Weighted clusters for the spin-1/2 J–Q model on the martini lattice with centred triangles, J = (1, 0.2, 1), Q = 0.5

Spins 1/2 sit on the infinite martini lattice with centred triangles. Its 2D cell has five sites (A1 to A3, B, C), and B(0,−1) is B shifted by (0,−1) cells. Each cell's nine bonds form three symmetry classes:
class 1, J₁ = 1: A1–A2, A1–A3, A2–A3 (making triangles)
class 2, J₂ = 0.2: A1–B(0,−1), A2–B, A3–B(−1,0) (making three-arm stars)
class 3, J₃ = 1: A1–C, A2–C, A3–C (spokes, making three-arm stars)
H = Σ J Sᵢ·Sⱼ − Q Σ R counts each bond once, with Q = 0.5 and ħ = 1. Each cell has a term R on the rings A1–A2–A3–C, A1–A2–C–A3 and A1–A3–A2–C. On a ring 1–2–3–4, R = Π₁₂Π₃₄ + Π₁₄Π₂₃, with the singlet projector Πᵢⱼ = 1/4 − Sᵢ·Sⱼ. Bound the ground-state energy per site, e.

Bounds are rounded outwards (lower ones down, upper ones up). Gaps and percentages come from the printed numbers.

Let c₁, c₂, c₃ be the means of ⟨S·S⟩ over each class and r that of ⟨R⟩ over the rings. Then e = 0.6 c₁ + 0.12 c₂ + 0.6 c₃ − 0.3 r. One bond has S·S = −3/4, 1/4 at total spin 0, 1, with levels −0.75, 0.25 in classes 1 and 3; −0.15, 0.05 in class 2. R lies between 0 and 3/2. Term by term, e ≥ −(9/5) × 0.75 − (3/5) × 0.15 = −1.4400.

Any state bounds e from above. These repeat a unit along the given cell vectors, perhaps with commuting or disjoint gates on top, so that interval arithmetic can evaluate them on the infinite lattice.
optimized unit | repeated by | e ≤
ten unentangled spins | (1,0) (1,−2) | −0.23 + 10⁻⁶
two 10-site clusters | (2,0) (0,2) | −0.6019
two 10-site clusters joined by four 4-site gates | (2,−2) (1,1) | −0.6026

For Anderson's cluster bound, spread one cell's total couplings, 3 for c₁, 0.6 for c₂, 3 for c₃ and −1.5 for r, over the matching terms in a cluster, to make an operator W. Averaged over its symmetry copies, ⟨W⟩ = 5e in the ground state, so e ≥ λ/5 for its lowest eigenvalue λ. The weights can be tuned, and other terms added with weights that cancel over equivalent places, since neither changes that average. These are four of 34 clusters tried with tuned weights, each the best trade-off of bound and simplicity in its size range:
I, C with its three neighbours and three further sites: C, A1, A2, A3, B, B(−1,0), B(0,−1)
II, A1 with three of its four neighbours and four further sites: A1, C, A2, A3, B, B(−1,0), A2(−1,0), A3(1,0)
III, C with its three neighbours and six further sites: C, A1, A2, A3, B, B(−1,0), A1(0,1), A1(−1,1), C(0,1), C(−1,1)
IV, C with its three neighbours and nine further sites: C, A1, A2, A3, B, B(−1,0), B(0,−1), A1(0,1), A2(−1,0), A2(0,−1), A3(1,0), A1(−1,1), A3(1,−1)

The table has certified lower bounds on e, with the number of free weights in brackets. The gap is from a row's best bound to the best trial state's energy, relative to 0.5651, that state's depth below the infinite-temperature energy −0.0375.
cluster | sites | bonds by class | equal weights | tuned weights | added pair terms | added four-site terms | gap | seconds
I | 7 | 3+3+3 | −0.6042 | none free | none free | none free | 0.28% | <0.1
II | 8 | 3+4+3 | −0.6457 | −0.6042 (3) | −0.6042 (4) | −0.6042 (10) | 0.28% | 0.2
III | 10 | 3+4+5 | −0.7246 | −0.6042 (4) | −0.6042 (9) | −0.6042 (35) | 0.28% | 0.5
IV | 13 | 3+9+3 | −0.6403 | −0.6042 (1) | −0.6042 (2) | −0.6042 (3) | 0.28% | 2

Number the sites of I from 1 to 7. Equal weights put 1 for c₁ on 2–3, 2–4, 3–4; 0.2 for c₂ on 2–7, 3–5, 4–6; 1 for c₃ on 1–2, 1–3, 1–4; −0.5 for r on 2–3–1–4, 2–3–4–1, 2–4–3–1. For total Sᶻ = 1/2, 3/2, 5/2, 7/2, W's lowest levels are −3.0208, −3.0071, −0.4550, 1.6500. Interval Cholesky factorization proves W ≥ −3.0209, so e ≥ −0.6042.

So −0.6042 ≤ e ≤ −0.6026. Diagonalizing 20 sites with periods (2,−2) (1,1) gives an uncertified −0.6034.

Reusing cluster I, without added terms, at other values of Q gives these bounds, beside its uncertified means:
Q | e ≥ | c₁ | c₂ | c₃ | r
−0.1 | −0.2576 | −0.21 | −0.31 | −0.24 | 0.86
0.1 | −0.3687 | −0.24 | −0.15 | −0.25 | 0.96
0.3 | −0.4857 | −0.25 | −0.10 | −0.25 | 0.98
0.7 | −0.7234 | −0.25 | −0.06 | −0.25 | 0.99
0.9 | −0.8428 | −0.25 | −0.05 | −0.25 | 1.00
1.3 | −1.0821 | −0.25 | −0.03 | −0.25 | 1.00
Used as a trial state at another Q, the original ground state has energy e + (−0.6 r)(Q − 0.5), which can't be below that row's bound. Since e ≤ −0.6026, Q = 1.3 gives r ≤ (−1.0821 + 0.6026)/(−0.48) ≤ 0.999 and Q = 0.1 gives r ≥ (−0.3687 + 0.6026)/0.24 ≥ 0.974.